Seven quantum particles joined as a network of 8 bonds: bounds from springs

Seven distinguishable particles of mass 1 move in the two-dimensional continuum at zero total momentum. They are bonded along 14, 15, 23, 25, 35, 37, 45, 67, and H = Σpᵢ²/2mᵢ + Σ_bonds v(r), with ħ = 1. Bound the ground-state energy E for v = −1/√r and v = r.

Bounds are rounded outwards (lower ones down, upper ones up), and the constants in their formulas in the safe direction. Percentages come from the printed numbers.

If the kinetic energy is at least Σap², with each p conjugate to its bond, then E is at least the sum of the lowest levels e(a) of ap² + v. The naive split divides each particle's 1/2m equally among its bonds. Any springs kr²/2 on the bonds give a split that wastes nothing: if their ground state has ⟨r²⟩ = D on a bond, then a = kD²/2 and p = Σₗ⟨rₗ·r⟩pₗ/⟨r²⟩ (optimized Hall–Post). In the tables D, a and e are rounded down in turn, and sums count each bond of a row. For k = 1 the normal modes' z = ω² solve (z − 3)(z⁵ − 13z⁴ + 60z³ − 118z² + 93z − 21) = 0, and are 0.368, 1.19, 2.37, 3, 3.95, 5.12, so Σω = ΣD ≈ 9.22.
bonds | naive a | D | a
14 | 1/4 + 1/4 = 1/2 | 1.15470 | 0.66666
15, 45 | 1/4 + 1/8 = 3/8 | 1.09440 | 0.59885
23 | 1/4 + 1/6 = 5/12 | 1.11762 | 0.62453
25 | 1/4 + 1/8 = 3/8 | 1.09671 | 0.60138
35 | 1/6 + 1/8 = 7/24 | 1.05040 | 0.55167
37 | 1/6 + 1/4 = 5/12 | 1.25615 | 0.78895
67 | 1/2 + 1/4 = 3/4 | 1.35535 | 0.91848

For v = −1/√r, scaling gives e(a) ≥ −0.645655/a^(1/3). The best springs obey k ∝ 1/D^(5/4), solved by iteration (0.06 s) and rounded.
bond | naive e | e at k = 1 | tuned k | D | a | e
14 | −0.8135 | −0.73910 | 0.84 | 1.23796 | 0.64366 | −0.74780
15 (×2) | −0.8954 | −0.76600 | 0.93 | 1.14419 | 0.60876 | −0.76182
23 | −0.8645 | −0.75536 | 0.9 | 1.17254 | 0.61868 | −0.75773
25 | −0.8954 | −0.76493 | 0.94 | 1.13136 | 0.60158 | −0.76484
35 | −0.9736 | −0.78725 | 1 | 1.07805 | 0.58109 | −0.77373
37 | −0.8645 | −0.69875 | 0.62 | 1.57783 | 0.77175 | −0.70390
67 | −0.7107 | −0.66422 | 0.48 | 1.94074 | 0.90395 | −0.66776
Summing over bonds gives E ≥ −6.9130 (naive), −5.94161 (k = 1) and −5.93940 (tuned k). Parabolas α + 0.123 kr²/2 that touch v lie above it, so envelope theory gives Σα + Σω ≤ −7.2482 + 8.2748 × √0.123, and E ≤ −4.3461. A Gaussian with variances sD has ⟨H⟩ ≤ 2.0687/s − 7.7626/s^(1/4), so E ≤ −5.6992 at s = 1.09. Write it as exp(−ρ²/4s). Any function of this hyperradius ρ sees at most −0.68957∇² − 14.060/√ρ in 12 dimensions, the operator that reproduces those terms, so E ≤ −5.7453.
Thus −5.93940 ≤ E ≤ −5.7453. Relative to the best upper bound, the three splits fall short by 20%, 3.4% and 3.4%, and the envelope misses by 24%. Tuning the springs closes 1% of the gap left at k = 1.

For v = r, scaling gives e(a) ≥ 1.73721 a^(1/3). The best springs obey k ∝ 1/√D, solved by iteration (0.06 s) and rounded.
bond | naive e | e at k = 1 | tuned k | D | a | e
14 | 1.378 | 1.51758 | 0.95 | 1.17851 | 0.65972 | 1.51230
15 (×2) | 1.252 | 1.46428 | 0.98 | 1.10834 | 0.60192 | 1.46678
23 | 1.297 | 1.48492 | 0.97 | 1.13321 | 0.62281 | 1.48355
25 | 1.252 | 1.46634 | 0.98 | 1.10738 | 0.60088 | 1.46593
35 | 1.152 | 1.42477 | 1 | 1.05817 | 0.55986 | 1.43178
37 | 1.297 | 1.60522 | 0.89 | 1.32764 | 0.78436 | 1.60210
67 | 1.578 | 1.68866 | 0.85 | 1.46800 | 0.91588 | 1.68706
Summing over bonds gives E ≥ 10.458 (naive), 12.11605 (k = 1) and 12.11628 (tuned k). Parabolas α + 0.961 kr²/2 that touch v lie above it, so envelope theory gives Σα + Σω ≤ 4.394 + 8.964 × √0.961, and E ≤ 13.182. A Gaussian with variances sD has ⟨H⟩ ≤ 2.2410/s + 10.905 √s, so E ≤ 12.162 at s = 0.553. Functions of its hyperradius see at most −0.74700∇² + 3.2142 ρ in 12 dimensions, so E ≤ 12.151.
Thus 12.11628 ≤ E ≤ 12.151. Relative to the best upper bound, the three splits fall short by 14%, 0.29% and 0.29%, and the envelope misses by 8.5%. Tuning the springs closes under 1% of the gap left at k = 1.